Four spin-½ electrons on Haldane's sphere at 2l = 5 with gate-screened repulsion, total spin 0

N = 4 spin-½ electrons share the 6 orbitals of one Landau level on a sphere, a finite shell with l = 5/2. That is the value 2l = (3/2) N − 1 of the singlet ν = 2/3 state. With n_m the number of pairs of angular momentum 2l − m (spin triplets for odd m, singlets otherwise), and Haldane's pseudopotentials V_m as coefficients,
H = 0.6387 n₀ + 0.1946 n₁ + 0.1119 n₂ + 0.081 n₃ + 0.0673 n₄ + 0.0618 n₅.
These are the rounded values for 1/r − 1/√(r² + 4) (in units of e²/εℓ) in the n = 0 Landau level, with r the chord in magnetic lengths ℓ and radius √(5/2). There is no neutralizing background. Bound the lowest energy E with total spin S = 0.

After allowing for any numerical error, bounds are rounded outwards (lower ones down, upper ones up), and the certificate's constant down. Gaps come from the printed numbers, and the shares of the excess are rounded to sum to 100%.

The 6 numbers n_m ≥ 0 sum to 6, of which S(S + 1)/2 + 3N(N − 2)/8 = 3 are triplets. Spread evenly over the pair states they give 1.5881, the mean energy of all 105 states with S = S_z = 0. The best S = 0 vector in 29 occupation states (20 ms) gives E ≤ 0.7300. Gaps to the upper bound are given as shares of the 0.8581 gained below that mean.

Minimizing ⟨H⟩ over mean n_m, under conditions that every state obeys, bounds E from below. The rank-k density multipole has the square G_k = 4 + 2 Σ R_k(m) n_m ≥ 0, where the 6j symbol in R_k(m) = 6(−1)^m{5/2 5/2 5−m; 5/2 5/2 k} makes it a polynomial in x = (5 − m)(6 − m)/17.5 − 1: R₁ = x, R₂ = (105 x² + 6 x − 35)/64. The spin density gives G′_k = 12 + 2 (Σ_triplet − 3 Σ_singlet) R_k n_m ≥ 0.
With G₁ alone, the minimum 0.7085 has n₁ = 8/7, n₂ = 3 and n₃ = 13/7, where R₁ ≈ 0.143, −0.314, −0.657 and G₁ = 0.
Each row gives the bound, and the multipole that its minimum violates most (relative to its constant term), both from unrounded n_m.
conditions | E ≥ | gap | worst multipole | time
G_k, k ≤ 1 | 0.7085 | 2.5% | all ≥ 0 | <1 ms
all G_k, G′_k | 0.7085 | 2.5% | all ≥ 0 | 1 ms
Onsager's choice, subtracting the potential's own multipole expansion, gives 0.3421 (gap 45%).

A rounded certificate for the full linear program subtracts
0.071 G₁ + 0.018 (triplets − 3)
from H, leaving the constant −0.23000 and pair energies ≥ 0.15631. So E ≥ 6·0.15631 − 0.23000 ≥ 0.7078. The best trial state's excess of 0.0222 over that sits, by unrounded values, in n₅ (64%) and n₄ (33%), with the other 3% in smaller terms. The unrounded certificate, which isn't printed, proves the stronger 0.7085.

For cubic O, O†O + OO† has no three-body part, so it constrains the n_m too. Its positivity for O = a†a†a† (T1: 10 blocks up to 2×2, 20 ms) leaves the bound as it is. Adding O = a†a†a (T2: 15 blocks up to 6×6, 50 ms) gives 0.7237 (gap 0.73%). In all, 0.7237 ≤ E ≤ 0.7300, with the lower bound from the run with T2, whose own certificate isn't printed.

The mean n_m at each optimum, and the structure factor from all the unrounded n_m (uncertified):
m | x | spread evenly | linear program | + T1, T2 | best trial
0 | 0.71 | 1.57 | 0 | 0.00 | 0.0005
1 | 0.14 | 1.80 | 1.14 | 1.44 | 1.49
2 | −0.31 | 1.00 | 3.00 | 2.60 | 2.80
3 | −0.66 | 1.00 | 1.86 | 1.54 | 1.04
4 | −0.89 | 0.43 | 0 | 0.40 | 0.20
5 | −1.00 | 0.20 | 0 | 0.02 | 0.48
G_k/4 for k = 1, …, 5, linear program: 0, 0.19, 1.69, 1.12, 0.83.
+ T1, T2: 0.00, 0.32, 1.41, 1.06, 0.99.
Best trial: 0.00, 0.40, 1.14, 1.48, 0.80.

The same conditions, spin by spin:
S | E ≥ | E ≤
0 | 0.7237 | 0.7300
1 | 0.7328 | 0.7744
2 | 0.7708 | 0.8013
So the ground state has S = 0. A Zeeman term −B S_z forces S = 2 when B > 0.0685, and can't when 0 ≤ B < 0.0204.